Levels of a power plus a logarithm, bounded by its classical partition function

In the continuum in three dimensions, H = −∇² + V(r) (ħ = 1, mass ½), with V(r) = r² − 15 ln r. Bound the lowest level E for ℓ = 0, 1, 2, 3, 4, 5 and 7, from integrals of the Boltzmann factor e^(−tV). Errors, in brackets, are relative to the kinetic energy.

Bounds are rounded outwards (lower ones down, upper ones up). Errors come from the printed numbers, unless stated otherwise.

Dividing out r^ℓ makes each of these levels a ground state in D = 3 + 2ℓ dimensions. There the classical partition function is Z = cJ/t^(D/2), with J = ∫r^(D−1) e^(−tV) dr and c = 2^(1−D)/Γ(D/2). Golden–Thompson gives e^(−tE) ≤ Z for every t (Symanzik's bound). One can instead bound the kinetic energy by the density's entropy (log-Sobolev), and then use Gibbs' variational principle. That raises the bound to E ≥ (D ln(e/2) − ln Z)/t, which is exact for an oscillator. For comparison, Hardy's inequality gives E ≥ min[V + 0.25(D − 2)²/r²]. From above, ψ = e^(−tV/2) has the energy ⟨V⟩ + 0.25t²⟨V′²⟩, where V′ = 2r − 15/r. Integrals are enclosed in interval arithmetic, and errors are measured from the middle of a validated node count's interval.

For ℓ = 0, D = 3, c = 1/(2√π) and −6.1815 < E < −6.1814, with a kinetic energy near 0.724.
- Hardy's inequality gives the minimum of V + 0.25/r², at r ≈ 2.7, so E ≥ −7.579 (193%).
- Symanzik, at t = 4.5: J ≈ 3.3748×10¹⁵ and ln Z ≈ 32.2335, so E ≥ −7.163 (136%).
- Log-Sobolev, at t = 2.9: J ≈ 2.1759×10¹⁰, so tE is at least about 0.9206 − 20.9407, and E ≥ −6.904 (99.8%). Numerically, Gibbs' step causes 42% of the unrounded error.
- The trial state, at t = 0.8: ⟨V⟩ ≈ −6.8993 and ⟨V′²⟩ ≈ 5.19231, so E ≤ −6.068 (16%).

The log-Sobolev bound in the other sectors:
ℓ | c | t | J | ln Z | lower
1 | 1/(12√π) | 2.6 | 1.896×10¹⁰ | 18.220 | −6.42 (52%)
2 | 1/(120√π) | 2.3 | 1.786×10¹⁰ | 15.331 | −5.74 (25%)
3 | 1/(1680√π) | 2 | 1.870×10¹⁰ | 12.534 | −4.89 (13%)
4 | 1/(30240√π) | 1.8 | 4.520×10¹⁰ | 10.412 | −3.91 (7.3%)
5 | 1/(665280√π) | 1.7 | 2.436×10¹¹ | 8.789 | −2.83 (4.6%)
7 | 1/(518918400√π) | 1.5 | 9.648×10¹² | 5.812 | −0.40 (2.0%)

The other two lower bounds, the trial state's upper bound, and the true level with its uncertified kinetic energy:
ℓ | Hardy | Symanzik | trial state | E between | ⟨T⟩
1 | −7.32 (140%) | −6.89 (98%) | −5.64 (25%) | −5.893 and −5.892 | 1.02
2 | −6.82 (95%) | −6.49 (74%) | −5.01 (22%) | −5.351 and −5.350 | 1.55
3 | −6.12 (68%) | −5.99 (62%) | −4.24 (16%) | −4.604 and −4.603 | 2.22
4 | −5.26 (53%) | −5.39 (57%) | −3.34 (12%) | −3.694 and −3.693 | 2.98
5 | −4.26 (42%) | −4.73 (54%) | −2.33 (8.5%) | −2.656 and −2.655 | 3.81
7 | −1.96 (30%) | −3.19 (52%) | −0.02 (4.8%) | −0.287 and −0.286 | 5.57

Hardy beats Symanzik for ℓ = 4, 5 and 7, but never beats log-Sobolev here.